A quantum dot of 23 unit cubes in three layers

Layer 1:
· A B ·
C D E ·
F G H ·

Layer 2:
· I J ·
K L M N
O P Q ·

Layer 3:
· R · ·
S T U ·
· V W ·

Layers are stacked along z, with x to the right and y up the page. Bound the lowest eigenvalue λ of the continuum −∇² in the union of A to W, with ψ = 0 on its surface. Is the seven-point finite-difference eigenvalue a bound here?

Bounds are rounded outwards (lower ones down, upper ones up). Gaps come from the printed bounds.

Enlarging the dot lowers λ, so the enclosing 4×3×3 box gives λ ≥ π²(1/16 + 1/9 + 1/9) ≥ 2.810. The ball of the same volume 23, with a radius just under 1.7642, lies lower too (Faber–Krahn), so λ ≥ π²/1.7642² ≥ 3.171. Along a wall-to-wall chord of length ℓ, the kinetic energy is at least π²/ℓ² per unit probability. Summed over the axis-parallel chords through a point, 1/ℓ² is 1/16 + 1/9 + 1/9 = 41/144 in L and M; 1/9 + 1/9 + 1/9 = 1/3 in D, E, G, H, P, Q and T; 1/16 + 1/9 + 1/4 = 61/144 in K; 1/9 + 1/9 + 1/4 = 17/36 in A, C, I, U and V; 1/9 + 1/4 + 1/4 = 11/18 in B, F, J, O and W; 1/9 + 1/9 + 1 = 11/9 in R and S; and no less in N. So λ ≥ 41π²/144 ≥ 2.810.

A plane section, which costs at least its own lowest level (certified separately), can replace two of the chords. Each cube then pays for its section and for the chord normal to it.

normal | sections and their lower bounds | a cheapest cube | λ ≥
x | ADGILPRTV 2.19; BEHJMQUW 2.72; CFKOS 4.69; N 19.73 | L: 2.19 + π²/16 | 2.80
y | CDEKLMNSTU 2.10; FGHOPQVW 2.72; ABIJR 4.69 | D: 2.10 + π²/9 | 3.19
z | IJKLMNOPQ 2.57; ABCDEFGH 2.72; RSTUVW 4.31 | I: 2.57 + π²/9 | 3.66

The inscribed 2×3×2 box ABDEGHIJLMPQ gives λ ≤ 11π²/18 ≤ 6.032. A better trial state mixes the normalized ground states of four boxes, each extended by zero: u₁ on ABDEGHIJLMPQ (2×3×2, level 6.032), u₂ on CDEFGHKLMOPQ (3×2×2, level 6.032), u₃ on DEGHLMPQTUVW (2×2×3, level 6.032) and u₄ on ADGILPRTV (1×3×3, level 12.07). Where they overlap, (∫uᵢuⱼ, ∫∇uᵢ·∇uⱼ) is (0.656, 3.06) for u₁u₂, u₁u₃ and u₂u₃; (0.486, 2.27) for u₁u₄ and u₃u₄; (0.470, 1.55) for u₂u₄. These are rounded to the safe side, and ψ = 9u₁ + 10u₂ + 9u₃ + 2u₄ has ∫ψ² ≥ 662.224 and ∫|∇ψ|² ≤ 3451.424, so λ ≤ 5.212.

Hersch's method gives each shared face its own number p, and adds p∫ψ² over that face to the energy on one side and −p∫ψ² on the other, which changes nothing in total. Each cube then separates into intervals with these Robin coefficients at their ends (∞ at walls), and λ is at least the lowest cube's level. The table gives each interval's two coefficients and its ground state, with rounded constants and coordinates measured within the cube, and adds up the exact levels, each rounded down.

cube | x ends: ground state | y | z | level ≥
A | (∞, 0.3): sin(1.74x) | (−1.2, ∞): sinh(0.790(1−y)) | (∞, −0.4): sin(1.26z) | 3.03 − 0.63 + 1.59 = 3.99
B | (−0.3, ∞): sin(1.35(1−x)) | (−0.6, ∞): sin(1.05(1−y)) | (∞, −0.6): sin(1.05z) | 1.82 + 1.10 + 1.10 = 4.02
C | (∞, −1.2): sinh(0.790x) | (0.3, ∞): sin(1.74(1−y)) | (∞, −0.4): sin(1.26z) | −0.63 + 3.03 + 1.59 = 3.99
D | (1.2, 0.3): cos(1.10x − 0.83) | (0.5, 1.2): cos(1.19y − 0.40) | (∞, −0.5): sin(1.17z) | 1.20 + 1.41 + 1.35 = 3.96
E | (−0.3, ∞): sin(1.35(1−x)) | (0.5, 0.6): cos(1.00y − 0.46) | (∞, −0.6): sin(1.05z) | 1.82 + 1.00 + 1.10 = 3.92
F | (∞, −0.6): sin(1.05x) | (∞, −0.3): sin(1.35y) | (∞, −0.6): sin(1.05z) | 1.10 + 1.82 + 1.10 = 4.02
G | (0.6, 0.5): cos(1.00x − 0.54) | (∞, −0.5): sin(1.17y) | (∞, −0.4): sin(1.26z) | 1.00 + 1.35 + 1.59 = 3.94
H | (−0.5, ∞): sin(1.17(1−x)) | (∞, −0.5): sin(1.17y) | (∞, −0.5): sin(1.17z) | 1.35 + 1.35 + 1.35 = 4.05
I | (∞, 0.6): sin(1.88x) | (−1.3, ∞): sinh(0.978(1−y)) | (0.4, 1.5): cos(1.21z − 0.32) | 3.53 − 0.96 + 1.46 = 4.03
J | (−0.6, ∞): sin(1.05(1−x)) | (−1.2, ∞): sinh(0.790(1−y)) | (0.6, ∞): sin(1.88(1−z)) | 1.10 − 0.63 + 3.53 = 4.00
K | (∞, −1.3): sinh(0.978x) | (0.7, ∞): sin(1.92(1−y)) | (0.4, 1.5): cos(1.21z − 0.32) | −0.96 + 3.68 + 1.46 = 4.18
L | (1.3, 0.4): cos(1.17x − 0.84) | (0.4, 1.3): cos(1.17y − 0.33) | (0.5, 0.9): cos(1.11z − 0.42) | 1.36 + 1.36 + 1.22 = 3.94
M | (−0.4, 3.9): sin(0.931(1−x) + 0.23) | (0.6, 1.2): cos(1.23y − 0.45) | (0.6, 1.3): cos(1.25z − 0.45) | 0.86 + 1.50 + 1.56 = 3.92
N | (−3.9, ∞): sinh(3.90(1−x)) | (∞, ∞): sin(πy) | (∞, ∞): sin(πz) | −15.19 + 9.86 + 9.86 = 4.53
O | (∞, −1.1): sinh(0.553x) | (∞, −0.7): sin(0.921y) | (0.6, ∞): sin(1.88(1−z)) | −0.31 + 0.84 + 3.53 = 4.06
P | (1.1, 0.3): cos(1.07x − 0.80) | (∞, −0.4): sin(1.26y) | (0.4, 1): cos(1.09z − 0.35) | 1.14 + 1.59 + 1.19 = 3.92
Q | (−0.3, ∞): sin(1.35(1−x)) | (∞, −0.6): sin(1.05y) | (0.5, 0.6): cos(1.00z − 0.46) | 1.82 + 1.10 + 1.00 = 3.92
R | (∞, ∞): sin(πx) | (−2.1, ∞): sinh(2.03(1−y)) | (−1.5, ∞): sinh(1.29(1−z)) | 9.86 − 4.12 − 1.66 = 4.08
S | (∞, −2.1): sinh(2.03x) | (∞, ∞): sin(πy) | (−1.5, ∞): sinh(1.29(1−z)) | −4.12 + 9.86 − 1.66 = 4.08
T | (2.1, 0.5): sin(1.35x + 0.57) | (0.6, 2.1): sin(1.39(1−y) + 0.59) | (−0.9, ∞): sin(0.542(1−z)) | 1.82 + 1.93 + 0.29 = 4.04
U | (−0.5, ∞): sin(1.17(1−x)) | (0.6, ∞): sin(1.88(1−y)) | (−1.3, ∞): sinh(0.978(1−z)) | 1.35 + 3.53 − 0.96 = 3.92
V | (∞, 0.3): sin(1.74x) | (∞, −0.6): sin(1.05y) | (−1, ∞): (1−z) | 3.03 + 1.10 = 4.13
W | (−0.3, ∞): sin(1.35(1−x)) | (∞, −0.6): sin(1.05y) | (−0.6, ∞): sin(1.05(1−z)) | 1.82 + 1.10 + 1.10 = 4.02

Hence λ ≥ 3.92, set by E, M, P, Q and U, which beats the planes' 3.66. Subdividing tightens this. Each row below uses the optimal p on its grid for the lower bound, and Rayleigh–Ritz with piecewise triquadratic functions for the upper one. Graded parts grow as 1:3:5 from both ends.

parts per side | numbers p | functions | lower | upper | gap/upper | time
1 | 41 | 91 | 3.98 | 4.33 | 8.1% | 20 ms
2 equal | 440 | 1063 | 4.07 | 4.28 | 4.9% | 80 ms
4 equal | 3968 | 10063 | 4.159 | 4.256 | 2.3% | 1.9 s
4 graded | 3968 | 10063 | 4.183 | 4.249 | 1.6% | 2.3 s
6 graded | 13896 | 35831 | 4.211 | 4.245 | 0.80% | 26 s

On a box, the seven-point Laplacian always underestimates λ. On this region it gives, in floating point:

spacing | inner points | eigenvalue | verdict
1/2 | 91 | 4.405 | too high
1/3 | 398 | 4.368 | too high
1/4 | 1063 | 4.338 | too high
1/6 | 4019 | 4.304 | too high
1/8 | 10063 | 4.287 | too high

So it is not a lower bound here.